Certified correlations of the spin-½ Heisenberg J₁–J₂ chain with four-spin exchange

Each site n ∈ ℤ has a spin Sₙ of length ½ (ħ = 1), and

H = Σₙ [Sₙ·Sₙ₊₁ + 0.25 Sₙ·Sₙ₊₂ − 2 (Sₙ·Sₙ₊₁)(Sₙ₊₂·Sₙ₊₃)].

Bound the mean of O = Sₙ·Sₙ₊₅, averaged over n, in every ground state, and then other correlations.

Bounds, including those on probabilities, are rounded outwards (lower ones down, upper ones up). Widths and probabilities come from the printed bounds.

The spectrum of O runs from −0.75 to 0.25. A matrix-product state of bond dimension χ = 48 has energy at most U = −0.9662 per site. A ground state of H is a trial state for H + tΣₙO, so if that operator's energy is at least L(t), then t⟨O⟩ ≥ L(t) − U.

For t = 2, that operator is the sum of the translates of

K = 0.55 S₁·S₂ + 0.25 S₂·S₃ − 0.6 S₃·S₄ + 0.25 S₄·S₅ + 0.55 S₅·S₆ − 0.05 S₁·S₃ + 0.175 S₂·S₄ + 0.175 S₃·S₅ − 0.05 S₄·S₆ − 1.15 (S₁·S₂)(S₃·S₄) + 0.3 (S₂·S₃)(S₄·S₅) − 1.15 (S₃·S₄)(S₅·S₆) + 2 S₁·S₆.

The sectors of K begin at −1.999 for total spin 0, −1.926 for 1, −1.429 for 2 and 0.6875 for 3. So ⟨O⟩ ≥ (−1.999 + 0.9662)/2 ≥ −0.517.

For t = −0.5, take

K = 0.45 S₁·S₂ + 0.25 S₂·S₃ − 0.4 S₃·S₄ + 0.25 S₄·S₅ + 0.45 S₅·S₆ + 0.35 S₁·S₃ − 0.225 S₂·S₄ − 0.225 S₃·S₅ + 0.35 S₄·S₆ − 0.55 (S₁·S₂)(S₃·S₄) − 0.9 (S₂·S₃)(S₄·S₅) − 0.55 (S₃·S₄)(S₅·S₆) − 0.5 S₁·S₆.

The sectors of K begin at −1.021 for total spin 0, −1.020 for 1, −0.435 for 2 and 0.0625 for 3. So ⟨O⟩ ≤ (−1.021 + 0.9662)/(−0.5) ≤ 0.110.

Averaged over translations, any state's density matrix on S₁…S₉ has equal marginals on its first and last eight spins. Minimizing the energy over all such matrices, at round values of t picked with hindsight from the optimization below, gives:

t | L(t) | ⟨O⟩
−2 | −1.151 | ≤ 0.093
−1 | −0.984 | ≤ 0.018
−0.5 | −0.974 | ≤ 0.016
0.2 | −1.0210 | ≥ −0.274
0.5 | −1.059 | ≥ −0.186
1 | −1.161 | ≥ −0.195

With t optimized for each side, and shown rounded, the interval closes as follows. Each row rests on separate certificates, which are not printed. Widths are fractions of the operator's spectral range.

cluster | L(0) | best t (lower, upper) | ⟨O⟩ | width | time
S₁…S₆ | −1.090 | 3.4, −0.474 | −0.494 to 0.096 | 59% | 0.05 s
S₁…S₇ | −1.026 | 1.021, −0.68 | −0.211 to 0.010 | 22% | 0.06 s
S₁…S₈ | −1.026 | 1.043, −0.68 | −0.211 to 0.006 | 22% | 0.1 s
S₁…S₉ | −1.003 | 0.657, −0.80 | −0.180 to −0.001 | 18% | 0.5 s

Without any U, S₁…S₉ allows −0.75 to 0.25; with U = −0.312 (χ = 1), −0.658 to 0.25; with U = −0.939 (χ = 2), −0.217 to 0.032; with U = −0.9601 (χ = 4), −0.189 to 0.006.

The same method bounds other means. The last two columns, from the density matrix that gives L(0) and from the trial state, are uncertified.

operator | spectral range | proved on S₁…S₉ | width | at L(0) | trial state
Sₙ·Sₙ₊₁ | 1 | −0.451 to −0.369 | 8.2% | −0.427 | −0.411
Sₙ·Sₙ₊₂ | 1 | −0.003 to 0.183 | 19% | 0.108 | 0.081
(Sₙ·Sₙ₊₁)(Sₙ₊₂·Sₙ₊₃) | 0.75 | 0.280 to 0.304 | 3.2% | 0.301 | 0.287
Sₙ·Sₙ₊₃ | 1 | −0.168 to −0.017 | 15% | −0.089 | −0.060
Sₙ·Sₙ₊₄ | 1 | −0.003 to 0.145 | 15% | 0.073 | 0.046
Sₙ·Sₙ₊₅ | 1 | −0.180 to −0.001 | 18% | −0.081 | −0.039
Sₙ·Sₙ₊₆ | 1 | −0.035 to 0.145 | 18% | 0.073 | 0.024
Sₙ·Sₙ₊₇ | 1 | −0.168 to 0.027 | 20% | −0.089 | −0.021

These averages over n have consequences. The spins Sₙ and Sₙ₊₁ are entangled for at least some n, as −0.369 < −0.25, the limit for separable states, and form a singlet with mean probability 61.9 to 70.1%. The signs of ⟨Sₙ·Sₙ₊₂⟩, ⟨Sₙ·Sₙ₊₄⟩, ⟨Sₙ·Sₙ₊₆⟩ and ⟨Sₙ·Sₙ₊₇⟩ stay open.